Consistent marginals for the spin-(1, 3/2) XX chain with single-ion anisotropy

Each cell n ∈ ℤ has spins aₙ and bₙ of lengths 1 and 3/2 (ħ = 1), and

H = Σₙ [aˣₙbˣₙ + aʸₙbʸₙ + bˣₙaˣₙ₊₁ + bʸₙaʸₙ₊₁ + (aᶻₙ)² + (bᶻₙ)²].

Bound the ground-state energy per cell, e, by requiring a cluster's density matrix to look translation invariant.

Gaps and percentages come from the printed, rounded numbers, unless stated otherwise.

On the consecutive sites b₁, a₂, b₂, a₃, b₃ (written b₁…b₃), sharing each term equally among its copies gives

K = (1/2) [aˣ₂bˣ₂ + aʸ₂bʸ₂ + aˣ₃bˣ₃ + aʸ₃bʸ₃ + bˣ₁aˣ₂ + bʸ₁aʸ₂ + bˣ₂aˣ₃ + bʸ₂aʸ₃ + (aᶻ₂)² + (aᶻ₃)²] + (1/3) [(bᶻ₁)² + (bᶻ₂)² + (bᶻ₃)²],

whose translates add up to H. The lowest sectors of K begin at −2.3935 for total Sᶻ = ±½ (96 states), −2.136 for ±3/2 (81) and −1.601 for ±5/2 (57). So e ≥ −2.3935 (bounds are verified and rounded outwards). Averaged over translations, the true state has the same reduced density matrix (marginal) on b₁a₂b₂ and b₂a₃b₃, and minimizing ⟨K⟩ under that condition raises the bound to −2.3530. To see what matters, each row below requires one more operator to have the same mean on all its copies in the cluster. Each was picked for its gain and simplicity, from up to 13 tried at that step.

operator | copies' means in the previous optimal density matrix | e ≥ | part of the full gain so far | lost if only this row is dropped (from unrounded values)
(bᶻₙ)² | 0.38, 0.50, 0.38 | −2.3784 | 37% | 89%
aˣₙbˣₙ + aʸₙbʸₙ | −1.53, −1.68 | −2.3634 | 74% | 25%
bˣₙaˣₙ₊₁ + bʸₙaʸₙ₊₁ | −1.65, −1.54 | −2.3533 | 99% | 25%

The multipliers of these conditions add terms that cancel between translates. Rounded, they give the certificate

K′ = 0.7 (aˣ₂bˣ₂ + aʸ₂bʸ₂) + 0.3 (aˣ₃bˣ₃ + aʸ₃bʸ₃) + 0.3 (bˣ₁aˣ₂ + bʸ₁aʸ₂) + 0.7 (bˣ₂aˣ₃ + bʸ₂aʸ₃) + 0.5 (aᶻ₂)² + 0.5 (aᶻ₃)² + 0.1 (bᶻ₁)² + 0.8 (bᶻ₂)² + 0.1 (bᶻ₃)².

The lowest sectors of K′ begin at −2.3546 for total Sᶻ = ±½, −2.211 for ±3/2 and −1.914 for ±5/2. So e ≥ −2.3546. The last row's −2.3533 uses the multipliers before rounding, and the full −2.3530 uses all the conditions, in separate certificates.

Matrix-product states of bond dimension χ give e ≤ −2.224 (χ = 2), −2.265 (χ = 4), −2.270 (χ = 8) and −2.271 (χ = 16 to 32). The best product state found has −1.939, so the correlation energy is about 0.332. The table's three lower bounds impose no condition, equal means for the terms of H, and equal marginals. The gap from the third to −2.271 is given relative to the correlation energy.

best cluster tried of each length | states | no condition | terms of H | marginals | gap | time
a₁b₁a₂ | 36 | −2.519 | −2.519 | −2.519 | 75% | 0.06 s
a₁…b₂ | 144 | −2.513 | −2.432 | −2.432 | 48% | 0.1 s
b₁…b₃ | 576 | −2.3935 | −2.3533 | −2.3530 | 25% | 0.7 s
a₁…b₃ | 1728 | −2.391 | −2.332 | −2.332 | 18% | 12 s

Hence −2.332 ≤ e ≤ −2.271. The lower bound comes from the marginals on a₁…b₃, by a separate certificate that is not printed. On a₁…b₃, operators outside H add nothing to the digits of −2.332.

uncertified mean | optimum on 5 spins | on 6 | trial state
aˣₙbˣₙ + aʸₙbʸₙ | −1.596 | −1.582 | −1.560
bˣₙaˣₙ₊₁ + bʸₙaʸₙ₊₁ | −1.596 | −1.593 | −1.560
(aᶻₙ)² | 0.399 | 0.396 | 0.396
(bᶻₙ)² | 0.441 | 0.448 | 0.453

The optimum has entropy 1.00 bits on b₁…b₃ but 1.73 on b₁a₂b₂, a drop that no translation-invariant state can have. On a₁…b₃ the drop is 0.78 bits.

With coefficient g on O = (aᶻₙ)² + (bᶻₙ)², equal marginals within b₁…b₃ and freshly optimized trial states with χ ≤ 16 give:

g | e ≥ | e ≤ | product state | gap | ⟨O⟩ at the optimum | in the trial state
0.25 | −3.056 | −2.986 | −2.701 | 25% | 1.051 | 1.074
0.5 | −2.804 | −2.728 | −2.427 | 25% | 0.970 | 0.987
1 | −2.3530 | −2.271 | −1.939 | 25% | 0.840 | 0.849
1.5 | −1.959 | −1.874 | −1.515 | 24% | 0.742 | 0.744
2 | −1.608 | −1.523 | −1.142 | 22% | 0.667 | 0.662